How much frustration a ferromagnet on a modulated checkerboard lattice survives, J = (J₁, −1, −0.5, −0.25)

Spins 1/2 sit on an infinite checkerboard lattice with a periodic pattern of couplings. Its 2D cell has four sites (A1, A2, B1, B2), and B1(1,0) is B1 shifted by (1,0) cells. Each cell's twelve bonds form four symmetry classes:
class 1, J₁ > 0: A1–B1, A1–B1(1,0), A2–B2, A2–B2(1,0) (making chains)
class 2, J₂ = −1: A1–A2, A1–A2(0,1) (making chains)
class 3, J₃ = −0.5: A1–B2, A1–B2(1,1), A2–B1, A2–B1(1,−1) (making chains)
class 4, J₄ = −0.25: B1–B2, B1–B2(0,1) (making chains)
H = Σ J Sᵢ·Sⱼ counts each bond once, with ħ = 1. Bound J₁*, the largest J₁ at which the fully polarized state is a ground state.

Bounds are rounded outwards (lower ones down, upper ones up). Gaps and percentages come from the printed bounds.

Let p₁, p₂, p₃, p₄ average the singlet projector Π = 1/4 − S·S by class. A cell's energy exceeds the polarized state's by −4J₁p₁ + 2p₂ + 2p₃ + 0.5 p₄. Three spins obey aΠ₁₂ + bΠ₂₃ ≥ Π₁₃/(1/a + 1/b) for a, b > 0, like conductances in series. The path A1–A2–B1 spans a class-1 bond. Sharing each ferromagnetic coupling among that path's symmetry copies gives 1/2 to its one class-2 bond and 1/2 to its one class-3 bond. So J₁* ≥ 1/(2 + 2) = 1/4.

To test magnons of long wavelength, tilt the spins by small angles proportional to u = 0, 0, 0, 0 on A1, A2, B1, B2, growing by 1 and 0 per cell along the axes. A bond's Π is then proportional to (Δu)², and by class Σ(Δu)² is 2 × 1² = 2, 0, 2 × 1² = 2 and 0. So J₁* ≤ (0.5 × 2)/2 = 1/2 = 0.5.

Each of these optimized states lies below the polarized one for J₁ over its entry, by interval arithmetic.
state | J₁* ≤
two magnons over 3000 nearby relative positions, with Bloch phases (0°, 0°) per cell | 0.412
three magnons over 9000 nearby relative positions, with Bloch phases (0°, 0°) per cell | 0.399
four magnons over 12000 nearby relative positions, with Bloch phases (180°, 0°) per cell | 0.389

Spread the coefficients of −4J₁p₁ + 2p₂ + 2p₃ + 0.5 p₄ over a cluster to make an operator W, perhaps with added terms whose weights cancel over equivalent places. If W ≥ 0, then summing its symmetry copies shows that no state lies below the polarized one, so J₁* ≥ J₁. Here are six of 50 clusters tried with tuned weights, each the best trade-off of bound and simplicity in its size range, except V, picked as a weaker contrast:
I, a triangle with three of its ten neighbours: A2, B1, B2, A1, A1(0,−1), B2(1,0)
II, a triangle with five of its ten neighbours: A2, B1, B2, A1, A1(0,−1), B2(1,0), B1(1,−1), B1(0,−1)
III, a triangle with eight of its ten neighbours: A1, A2, B2, B1, A1(0,−1), B2(1,0), B1(1,−1), B1(1,0), A2(0,1), B2(1,1), B1(0,−1)
IV, A1 with its six neighbours and six further sites: A1, A2, A2(0,1), B1, B1(1,0), B2, B2(1,1), B2(1,0), B2(0,1), A1(0,1), A1(0,−1), B1(0,1), B1(1,−1)
V, B1 with its six neighbours and six further sites: B1, A1, A1(−1,0), B2, B2(0,1), A2, A2(−1,1), A2(−1,0), A2(0,1), B1(0,1), B1(0,−1), A1(0,1), A1(−1,−1)
VI, a class-2 bond with its eight neighbours and four further sites: A1, A2, B1(1,0), B2(1,0), A1(0,−1), A2(0,1), B1(1,−1), B2(1,1), B1, B2, B1(0,−1), B2(0,1), A1(0,1), A2(0,−1)
The table has the best J₁ at which a search by Newton's method certified each, to 0.001, with the number of free weights in brackets.
cluster | sites | equal weights | tuned weights | added pair terms | added four-site terms | gap relative to 0.389 | seconds
I | 6 | 0.279 | 0.289 (5) | 0.292 (6) | 0.292 (12) | 25% | 0.4
II | 8 | 0.126 | 0.317 (10) | 0.318 (16) | 0.323 (82) | 17% | 2
III | 11 | 0.113 | 0.323 (17) | 0.325 (37) | not run | 16% | 9
IV | 13 | 0.309 | 0.328 (9) | 0.329 (21) | not run | 15% | 14
V | 13 | 0.281 | 0.310 (9) | 0.311 (21) | not run | 20% | 12
VI | 14 | 0.289 | 0.324 (11) | 0.327 (27) | not run | 16% | 29

At J₁ = 0.32, number the sites of IV from 1 to 13 and share out these weights evenly:
Π, class 1, total −1.28: −0.48 over 1–4, 1–5; −0.4 over 2–6, 3–7; −0.2 over 2–8, 3–9; −0.2 over 10–12, 11–13
Π, class 2, total 2: 1.3 over 1–2, 1–3; 0.7 over 2–11, 3–10
Π, class 3, total 2: 0.7 over 1–6, 1–7; 0.7 over 2–4, 3–5; 0.4 over 2–13, 3–12; 0.2 over 8–11, 9–10
Π, class 4, total 0.5: 0.4 over 4–6, 5–7; 0 over 4–9, 5–8; 0.1 over 8–13, 9–12
Interval Cholesky factorization proves W ≥ 0.0039 outside the polarized multiplet, where it vanishes, so J₁* ≥ 0.32. The table's 0.328 comes from a separate certificate at that J₁, with the weights tuned to seven decimals.

The best lower bound is the table's entry for IV with added pair terms, whose certificate isn't printed. So 0.329 ≤ J₁* ≤ 0.389. Cluster IV closes 57% of the distance from 0.25 to 0.389. The softest single magnon found would put the threshold at 0.500, which the state of four magnons proves too high by at least 0.111.